Ground-state bootstrap of a Kerr oscillator with one-photon driving

A bosonic mode a has, with no cut-off on the number of quanta,
  H = a†²a² − 2a†a − 3(a† + a).
Bound its lowest eigenvalue E₀ on both sides.

Bounds, including derived ones, are rounded outwards (lower ones down, upper ones up). Widths and growth factors come from the printed numbers, and keep two significant digits.

Means are taken in a ground state, averaged over complex conjugation, so they are real. The equation of motion is
  [a, H] = 2a†a² − 2a − 3
For y(m, n) = ⟨a†ᵐaⁿ⟩, stationarity is the recursion
  2(m − n) y(m + 1, n + 1) + (m − n)(m + n − 3) y(m, n) + 3n y(m, n − 1) − 3m y(m − 1, n) = 0
Some of its first cases, as ⟨[O, H]⟩ = 0, are
  O = a: 2⟨a†a²⟩ − 2⟨a⟩ − 3 = 0
  O = a²: 4⟨a†a³⟩ − 2⟨a²⟩ − 6⟨a⟩ = 0
  O = a†a²: 2⟨a†²a³⟩ + 3⟨a²⟩ − 6⟨a†a⟩ = 0
  O = a³: 6⟨a†a⁴⟩ − 9⟨a²⟩ = 0
No operator lowers the ground energy, so ⟨O†[H, O]⟩ ≥ 0:
  O = a: −2⟨a†²a²⟩ + 2⟨a†a⟩ + 3⟨a⟩ ≥ 0
  O = a†: 2⟨a†²a²⟩ + 2⟨a†a⟩ − 3⟨a⟩ − 2 ≥ 0
  O = a†a: 3⟨a⟩ ≥ 0
  O = a²: −4⟨a†³a³⟩ + 2⟨a†²a²⟩ + 6⟨a†a²⟩ ≥ 0
  O = a†²: 4⟨a†³a³⟩ + 22⟨a†²a²⟩ − 6⟨a†a²⟩ + 16⟨a†a⟩ − 12⟨a⟩ − 4 ≥ 0

For a short certificate, H equals −9.37 + v†Gv, where the positive pivots of G's Gaussian elimination show that it is a sum of squares:
  v = (a², a†a, a, a†, 1), G = [0.2181, 0, −0.5129, 0, 0.3785; 0, 0.7819, 0.8641, −0.3512, −2.567; −0.5129, 0.8641, 2.1894, −0.3785, −3.781; 0, −0.3512, −0.3785, 0.1627, 1.1322; 0.3785, −2.567, −3.781, 1.1322, 9.2073], pivots ≈ 0.22, 0.78, 0.028, 0.0017, 0.016
So E₀ ≥ −9.37.

By themselves, squares O†O with O above degree 2 add nothing, since their leading terms can't cancel. They count in the rows that impose both ⟨O†O⟩ ≥ 0 and ⟨O†[H, O]⟩ ≥ 0. The table has the least and greatest ⟨H⟩ that the constraints allow, for all O up to a degree, from exactly checked semidefinite duals. The width between them is relative to 0.850, the best upper bound's gain over the best coherent state, whose energy is about −8.488.

constraints | free moments | lower | upper | width | seconds
squares only | 8 | −9.3401 | none | — | 0.02
both, degree 2 | 7 | −9.3400 | −9.002 | 0.40 | 0.04
both, degree 3 | 10 | −9.33788826 | −9.3378795 | 1.0×10⁻⁵ | 0.06
both, degree 4 | 13 | −9.337888033 | −9.337888032 | 1.2×10⁻⁹ | 0.1

A trial state with 70 oscillator states gives E₀ ≤ −9.337888032. With constraints left out at degree 3, each bound's distance from the opposite end of the best interval, [−9.337888033, −9.337888032], grows by the factor in brackets:

restriction | lower | upper
O above degree 2 only annihilates | −9.3391 (×5300) | −9.326 (×1400)
O above degree 2 has at most one creation operator | −9.33858 (×3000) | −9.3306 (×850)
⟨O†[H, O]⟩ ≥ 0 only to degree 2, stationarity kept | −9.33809 (×890) | −9.3351 (×330)
⟨O†O⟩ only to degree 2 | −9.3390 (×4900) | −9.327 (×1300)

With ⟨H⟩ at most the trial state's energy, the constraints bound other means, beside uncertified values.

mean of | certified at degree 3 | an optimum with squares only
a†a | [2.32260, 2.32261] | 2.32
a†²a² | [4.03932, 4.03934] | 4.04
a† + a | [2.91066, 2.91068] | 2.91
a†² + a² | [3.41292, 3.41293] | 3.41

The best coherent state, rounded to a = 1.4, gives E₀ ≤ −8.478. On the Fock states |0⟩, |1⟩, |2⟩, |3⟩, |4⟩,
  H = [0, −3, 0, 0, 0; −3, −2, −3√2, 0, 0; 0, −3√2, −2, −3√3, 0; 0, 0, −3√3, 0, −6; 0, 0, 0, −6, 4],
and the vector (0.23, 0.69, 1, 0.81, 0.37) gives E₀ ≤ −9.14. The ratio ⟨a†²a²⟩/⟨a†a⟩² is in [0.7487, 0.7488], so the number distribution is narrower than Poisson's. The variance of a + a† is in [0.5860, 0.5863], below the vacuum's 1.